Zero-point energy of ⁷Li¹³⁰Te from local energies

The ²Π state of ⁷Li¹³⁰Te, not rotating and with electron spin ignored, is modelled in cm⁻¹ on the whole line by

H = −2.533 d²/dx² + V, V = 19990y² − 1100y³ + 1100y⁴, y = 1 − e⁻ˣ < 1.

Here x = 1(r − 2.515) for a bond length r in Å, and the reduced mass 6.6565 u gives the kinetic coefficient K = 2.533. V was fitted to CCSD(T)/def2-TZVPP energies from 2.12 to 3.11 Å (rms error 2 cm⁻¹ about its unrounded minimum) and made to keep a single well outside that range; the rounded numbers define H.

Enclose the lowest eigenvalue E₀, and test the spectroscopic formulas for ⁷Li¹³⁰Te against it. All claims are about this model, not about experiment.

Bounds, including any figure marked "at least", are rounded outwards (lower ones down, upper ones up). Slacks and percentages come from the printed numbers.

Expanding, V = 19990(x² − 1.055x³ + 0.7209x⁴ + …). Perturbation theory then gives levels Y₀₀ + ωₑ(v + ½) − ωₑxₑ(v + ½)², with ωₑ = 2√(2.533·19990) = 450.042976, ωₑxₑ = 2.547381 and Dunham's constant Y₀₀ = 0.068015.

A Morse curve D(y − η)² has levels (2v + 1)√(KD)(1 − η) − K(v + ½)². With D = 19715 and η = 0, V minus that curve is about 275y² − 1100y³ + 1100y⁴, which is at least −0.001 (lowest at y = 0.000). So

E₀ ≥ √(2.533·19715) − 2.533/4 − 0.001 ≥ 222.83.

For A = d/dx + W(y), H = K A†A + U with U = V − KW² + K(1 − y)dW/dy, so E₀ ≥ min U. A linear W repeats the Morse comparison. A term wy² in W would cancel the −1100y³ at w ≈ −2.44, and keeps U bounded below for |w| < √(1100/2.533) = 20.8. Take

W = −0.52746 + 88.876y − 2.44y²,
U ≈ 224.4182 + 0.00271y − 12.18y² − 1.4y³ + 1085y⁴.

U has minima 224.3844 at y = −0.075 and 224.3836 at y = 0.075, so E₀ ≥ 224.383. That removes 96% of the Morse bound's slack. It is still 0.069 under the best upper bound below, 224.4520815. In an uncertified grid solution the discarded K⟨A†A⟩ accounts for 5.8×10⁻⁵ cm⁻¹, and the rest is the mean of U above the bound.

From above, take φ = exp(−88.46x − 89e⁻ˣ). Integrating by parts, 178⟨yⁿ⁺¹⟩ = (1.08 − n)⟨yⁿ⟩ + n⟨yⁿ⁻¹⟩, so ⟨y⟩ = 0.006067, ⟨y²⟩ = 0.0056207045, ⟨y³⟩ = 3.912×10⁻⁵ and ⟨y⁴⟩ = 9.4309×10⁻⁵. The kinetic energy is 2.533·88.46/2, and

E₀ ≤ ⟨H⟩ ≈ 112.03459 + 112.35788 − 0.04303 + 0.10374, at most 224.4532.

The local energy Hφ/φ ≈ 224.698 + 18.03y − 73.89y² − 1100y³ + 1100y⁴ has variance σ² = 1.4553. Also V ≥ 19700y², which puts E₁ above 664.4. Temple's inequality, E₀ ≥ ⟨H⟩ − σ²/(E₁ − ⟨H⟩), then lowers ⟨H⟩ by 1.4553/(664.4 − 224.4532) ≈ 0.00331, to E₀ ≥ 224.4498.

Now multiply φ by a polynomial F(y). Any positive ψ gives Barta's bound E₀ ≥ min Hψ/ψ, which is the factorization with W = −ψ′/ψ; a linear program chooses F for it. Temple's bound uses the F of lowest energy (Ritz's). Each slack is the distance below 224.4520815, relative to the anharmonic shift |E₀ − ωₑ/2| = 0.569.

degree ≤ | Barta | slack | Temple | slack | Ritz (upper) | time
0 | 78.91 | 25600% | 224.4498 | 0.40% | 224.4532 | 200 ms
2 | 167.52 | 10000% | 224.4497 | 0.42% | 224.4532 | 300 ms
4 | 168.72 | 9790% | 224.4520813 | 3.5×10⁻⁵% | 224.4520815 | 500 ms
6 | 168.84 | 9770% | 224.4520814 | 1.8×10⁻⁵% | 224.4520815 | 700 ms
8 | none better | – | 224.4520814 | 1.8×10⁻⁵% | 224.4520815 | 1.3 s

As x → ∞ (y → 1) the local energy tends to V(1) − Kp² = 19990 − 2.533·88.46² = 168.8403372 for every F that is positive at y = 1, because φ decays faster than the true state. No Barta bound of this form can pass that value.

No Barta bound in the table passes Temple's for φ alone. For ⁷Li¹³⁰Te the best enclosure is 224.4520814 ≤ E₀ ≤ 224.4520815 cm⁻¹. Hence ωₑ/2 = 225.021 is too high by at least 0.56, ωₑ/2 − ωₑxₑ/4 = 224.3846 is too low by at least 0.067 and ωₑ/2 − ωₑxₑ/4 + Y₀₀ = 224.452658 is too high by at least 0.00057.

Gaps and ratios use the printed bounds unless stated. Intermediate decimals and uncertified values are each rounded from full precision, but the tested formulas use the printed constants. The final lower bound is the table's at degree 6, and the worked certificates are lower rungs.